Spectral gap of a quantum graph with eight vertices and 16 wires

The wires are AC, AG, BC, BE, BF, CF, DF, EF, EH, FH, GH of length 1; AB, AD, CD, CH, DG of length 3. The Hamiltonian is −d²/dx², with ψ continuous and outgoing slopes that add up to zero at each vertex, so λ₁ = 0. Bound the gap λ₂. Then enclose the next levels.

Bounds are rounded outwards (lower ones down, upper ones up). Percentages and ratios come from the printed bounds.

No single cut disconnects the graph, so rearrangement compares it with a ring of the same length 26: λ₂ ≥ π²/169 ≥ 0.0584.

From above, take ψ linear on each wire, with A = 3, B = −7, C = −3, D = 11, E = −8, F = −4, G = 3, H = −6.

wire | ℓ | ∫ψ′² | ∫ψ | ∫ψ²
AB | 3 | 100/3 | −6 | 37
AC | 1 | 36 | 0 | 3
AD | 3 | 64/3 | 21 | 163
AG | 1 | 0 | 3 | 9
BC | 1 | 16 | −5 | 79/3
BE | 1 | 1 | −15/2 | 169/3
BF | 1 | 9 | −11/2 | 31
CD | 3 | 196/3 | 12 | 97
CF | 1 | 1 | −7/2 | 37/3
CH | 3 | 3 | −27/2 | 63
DF | 1 | 225 | 7/2 | 31
DG | 3 | 64/3 | 21 | 163
EF | 1 | 16 | −6 | 112/3
EH | 1 | 4 | −7 | 148/3
FH | 1 | 4 | −5 | 76/3
GH | 1 | 81 | −3/2 | 9
all | 26 | 1612/3 | 0 | 813

Its mean is zero, so λ₂ ≤ (1612/3)/813 = 1612/2439 ≤ 0.6610.

On all such functions, ∫ψ′² − 0.63∫ψ² has the diagonal (0.9867, 2.073, 1.777, −0.1, 2.37, 3.95, 1.283, 2.073) and the off-diagonals −1.105 for ℓ = 1 and −0.6483 for ℓ = 3. Of its pivots 0.987, 1.65, −1.50, 1.65, 1.72, 4.86, 0.905, 0.580, one is negative, so these functions' gap exceeds 0.63. The rest of a general ψ vanishes at the vertices, adds its energy without a cross term, and costs at least π²/9. By Cauchy–Schwarz, 1/λ₂ ≤ 1/0.63 + 9/π², so λ₂ ≥ 0.4001. Dividing the wires into equal elements, the same two arguments give:

length | nodes | lower | upper | width/upper | time
1 | 18 | 0.483 | 0.508 | 4.9% | 2 ms
1/2 | 44 | 0.4867 | 0.4929 | 1.3% | 2 ms
1/4 | 96 | 0.4875 | 0.4891 | 0.33% | 5 ms
1/8 | 200 | 0.48778 | 0.48817 | 0.080% | 30 ms

On a wire of length ℓ, a solution of energy k² is fixed by its end values, which allows an exact count. The number of levels below k² is Σ⌊kℓ/π⌋ plus the number of negative Gaussian pivots of the vertex matrix with diagonal Σ cot kℓ and off-diagonals −1/sin kℓ.

Here every kℓ is below π, so only the pivots count.

k | pivots, A to H | count
0.69846 | 1.22, 1.90, −4.36, 2.09, 2.51, 6.02, 1.37, 0.00052 | 1
0.69847 | 1.22, 1.90, −4.36, 2.09, 2.51, 6.02, 1.37, −0.00034 | 2

The count alone gives 0.487846 ≤ λ₂ ≤ 0.487861, and its lower bound is 8.4 times the first one.

The same count encloses the next levels, here beside Friedlander's lower bound (nπ/52)² and the levels ((n − 1)π/26)² of an interval, which are no bound in general.

n | Friedlander | interval | lower | upper
3 | 0.0328 | 0.0584 | 0.6460 | 0.6462
4 | 0.0584 | 0.131 | 0.7181 | 0.7182
5 | 0.0912 | 0.234 | 0.9277 | 0.9278
6 | 0.131 | 0.365 | 1.063 | 1.064
7 | 0.178 | 0.526 | 1.476 | 1.477
8 | 0.233 | 0.715 | 1.747 | 1.748
9 | 0.295 | 0.934 | 2.467 | 2.468
10 | 0.365 | 1.18 | 2.983 | 2.984
11 | 0.441 | 1.46 | 3.342 | 3.343
12 | 0.525 | 1.77 | 3.738 | 3.739